Bounds on the spread of a π₃ hole in all-trans-decapentaene

All-trans-decapentaene, C₁₀H₁₂, has the SMILES C=C/C=C/C=C/C=C/C=C, whose order numbers its heavy atoms. It is held planar, with these (y, z) in Å and their images under (y, z) → (−y, −z): C1 (−0.24, 5.55), C2 (0.39, 4.35), C3 (−0.29, 3.07), C4 (0.35, 1.88), C5 (−0.32, 0.60), H on C1 (−1.33, 5.62), H on C1 (0.31, 6.48). The other hydrogens lie on the outer bisectors, with C–H = 1.09 Å. Ĥ is the Coulomb Hamiltonian of 8 of its 10 valence π electrons (64 electrons in all are frozen) in 8 orbitals: π₂² π₃² π₄² π₅² of Hartree–Fock (RHF) in 6-31G, and the lowest 4 of the 5 virtual π combinations closest to the STO-3G space. Its rounded integrals define a finite-basis problem, not the continuum one. Energies are in eV, with totals counted from E(RHF) = −385.443 Eh. The Fock levels are π₂ −12.22 (17% each on C3 and C8), π₃ −10.80 (17% each on C2 and C9), π₄ −8.99 (18% each on C1 and C10), π₅ −6.95 (15% each on C3 and C8), π₆ 3.53 (15% each on C3 and C8), π₇ 6.06, π₈ 8.48 (18% each on C2 and C9) and π₉ 10.47 (17% each on C3 and C8). Percentages are uncertified weights of orbitals on atoms and, below, of vectors in excitations i → a of the RHF determinant (only the largest are listed).

ψ is the lowest of 900 ¹Ag states (in C₂h). An electron is suddenly removed from π₃. Bound the probability F(t) that the ion is left less than t above ψ, from k Lanczos steps on the normalized hole state. Their diagonal and off-diagonal elements a_k and b_k are fixed by its first 2k energy moments (ψ comes from an untimed, verified diagonalization). Bounds are rounded outwards. Widths are taken from the printed bounds; other table entries, intermediate steps and diagnostics use unrounded values.

The π₃ spin orbital has occupation 0.9737, and its hole spreads over 1176 ²Au states with mean a₁ = 11.281, against Koopmans' 10.80. The variance, b₁² = 1.976², is 32% π₂ π₅ → π₆, 24% π₄ π₅ → π₆ and 11% π₅² → π₇. By Cantelli, F(7) ≤ 1.976²/(1.976² + 4.281²) ≈ 0.176 and F(19) ≥ 7.719²/(1.976² + 7.719²) ≈ 0.938.

With a₂ = 19.889 and b₂ = 6.506, the orthonormal polynomials at t = 13 are p₁ = 1.719/1.976 = 0.8699 and p₂ = (−6.889×0.8699 − 1.976)/6.506 = −1.2248. So a line at 13 can hold at most 1/(1 + 0.8699² + 1.2248²) ≈ 0.308. It does so when the Lanczos matrix is extended to 3×3 with the diagonal element 13 − 6.506×0.8699/(−1.2248) ≈ 17.6, which gives the rounded weights 0.6816 at 10.3, 0.3070 at 13 and 0.0113 at 25.5. By the Chebyshev–Markov–Stieltjes inequalities, its weight below t, without and with that line, encloses the true one: F(13) is in [0.681, 0.989]. No gap is needed.

The chain goes on with (a, b) = (24.6, 9.3), (34.2, 12.6), …, and 32 steps take 17 ms. The table bounds F(t), and its last row the most that any cell of a fine partition of the energy axis can hold:
t | k = 1 | k = 2 | k = 4 | k = 8 | k = 16 | k = 32
7 | [0, 0.176] | [0, 0.047] | [0, 0.007] | [0, 0.001] | [0, 0.001] | [0, 0.001]
9 | [0, 0.429] | [0, 0.201] | [0, 0.065] | [0, 0.006] | [0, 0.001] | [0, 0.001]
10 | [0, 0.705] | [0, 0.531] | [0, 0.368] | [0, 0.116] | [0, 0.010] | [0, 0.001]
11 | [0, 0.981] | [0.003, 0.973] | [0.127, 0.924] | [0.542, 0.828] | [0.757, 0.786] | [0.778, 0.779]
12 | [0.116, 1] | [0.392, 0.986] | [0.603, 0.954] | [0.726, 0.876] | [0.774, 0.799] | [0.778, 0.779]
13 | [0.430, 1] | [0.681, 0.989] | [0.752, 0.975] | [0.765, 0.963] | [0.778, 0.927] | [0.892, 0.919]
15 | [0.779, 1] | [0.860, 0.994] | [0.867, 0.993] | [0.925, 0.986] | [0.955, 0.981] | [0.974, 0.976]
19 | [0.938, 1] | [0.940, 1] | [0.966, 0.997] | [0.974, 0.993] | [0.978, 0.989] | [0.980, 0.984]
any one line | ≤ 1 | ≤ 0.98 | ≤ 0.90 | ≤ 0.80 | ≤ 0.79 | ≤ 0.78

Diagonalization (uncertified) finds the main lines 0.78 at 10.47 (70% π₃ hole), 0.14 at 12.98 (33% π₅² → π₇), 0.056 at 14.01 (57% π₄ π₅ → π₆) and 0.0060 at 20.41 (24% π₂ π₅ → π₆). By k = 32, at least 22% of the π₃ hole is provably outside its strongest line.

For each hole, the same bounds on F at a window's two ends bound the weight in it:
hole | occupation | a₁ | b₁ | k | heaviest Ritz line | window | weight in it
π₂ | 0.983 | 12.53 | 2.12 | 32 | 0.784 at 11.63 | 10 to 14 | [0.785, 0.803]
π₃ | 0.974 | 11.28 | 1.98 | 32 | 0.778 at 10.47 | 8 to 12 | [0.777, 0.779]
π₄ | 0.962 | 9.64 | 2.16 | 32 | 0.858 at 9.00 | 7 to 11 | [0.858, 0.859]
π₅ | 0.946 | 7.65 | 2.53 | 32 | 0.947 at 7.10 | 5 to 9 | [0.946, 0.947]